Stability against breakup of charges (+4, +1, −2, −3) of masses (1, 1, 1, 1)

Four point charges move in continuous three-dimensional space, with H = Σ pᵢ²/2mᵢ + Σᵢ<ⱼ qᵢqⱼ/rᵢⱼ and ħ = 1. Particles 1 to 4 have charges +4, +1, −2, −3 and masses 1, 1, 1, 1. E is the bottom of the spectrum, at zero total momentum. Labels such as 13 name groups of particles. Is there a bound state, and by how much?

All bounds are rounded outwards (lower ones down, upper ones up). Percentages come from the printed numbers and, except the first trial function's, are rounded down.

By the HVZ theorem the continuum starts at the lowest breakup into two fragments. A trial energy proves binding only against lower bounds on those. A fragment with no attraction counts as 0, and a pair with attraction −g/r and ν = 1/mᵢ + 1/mⱼ has −g²/(2ν). Triples are bounded below by a verified local energy (Barta) or by their pairs. Upper bounds come from Gaussians or from their own breakups. Rounded outwards:
13: g = 8, ν = 2, energy −16
14: g = 12, ν = 2, energy −36
23: g = 2, ν = 2, energy −1
24: g = 3, ν = 2, energy −2.25
123: [−16.033, −16.000], not shown to be below its pair 13
124: [−36.050, −36.000], not shown to be below its pair 14
134: [−38.126, −38.008], at least 5.5% below its pair 14
234: [−2.256, −2.250], not shown to be below its pair 24

The breakups are:
fragments | their charges | energy
134 + 2 | −1, +1 | [−38.126, −38.008]
14 + 23 | +1, −1 | −37
124 + 3 | +2, −2 | [−36.050, −36.000]
13 + 24 | +2, −2 | −18.25
123 + 4 | +3, −3 | [−16.033, −16.000]
234 + 1 | −4, +4 | [−2.256, −2.250]
12 + 34 | +5, −5 | 0
The lowest is 134 + 2. If the lowest breakup has oppositely charged fragments, their 1/r tail binds them. Here every breakup is of that type. So the system is bound whatever a trial function gives.

A first trial function is exp(−Σ aᵢⱼrᵢⱼ²), with a₁₃ = 0.30, a₁₄ = 10, a₂₃ = 0.16, a₂₄ = 0.061 and the rest zero. Its kinetic energy is (3/2)Σaν ≈ (3/2)(0.30 × 2 + 10 × 2 + 0.16 × 2 + 0.061 × 2) ≈ 31.6. Each ⟨1/r⟩ is √(8/(πΩ)), where Ω is the pair's resistance in a network of conductances aᵢⱼ: Ω₁₂ = 6.061, Ω₁₃ = 2.907, Ω₁₄ = 0.09962, Ω₂₃ = 4.752, Ω₂₄ = 6.088, Ω₃₄ = 2.981. The potential energy is 4 × 0.6482 − 8 × 0.9359 − 12 × 5.056 − 2 × 0.7320 − 3 × 0.6467 + 6 × 0.9242 ≈ −63.4. The total, about −31.8, is 17% short of −38.126.

Sums of such Gaussians, with every aᵢⱼ locally optimized as a random search adds terms, under a growing cap on their widths, give in ball arithmetic the upper bounds U. Margins are relative, and rounded down.
Gaussians | U | margin below −38.126 | below −38.008 (no proof) | seconds
1 | −31.9 | −16.4% | −16.1% | 0.03
3 | −37.2 | −2.43% | −2.13% | 0.09
8 | −38.1 | −0.0682% | 0.242% | 0.3
20 | −38.328 | 0.529% | 0.841% | 1.1
60 | −38.393 | 0.700% | 1.01% | 3.0
200 | −38.400 | 0.718% | 1.03% | 11

U first passes −38.126 with 20 Gaussians. The system is bound, by at least 0.274. A separate splitting of H into triples gives E ≥ −38.85, so the binding energy is at most 0.842.

In the last trial state (⟨1/r⟩ is rounded so as to raise the energy, and ⟨r⟩ is uncertified):
pairs | qᵢqⱼ | ⟨1/r⟩ | ⟨r⟩ | ⟨r⟩ of the pair alone
12 | +4 | 0.66992 | 2.07 | –
13 | −8 | 2.0265 | 0.811 | 0.375
14 | −12 | 5.8262 | 0.261 | 0.250
23 | −2 | 0.75607 | 2.00 | 1.50
24 | −3 | 0.67674 | 2.07 | 1.00
34 | +6 | 1.6984 | 0.846 | –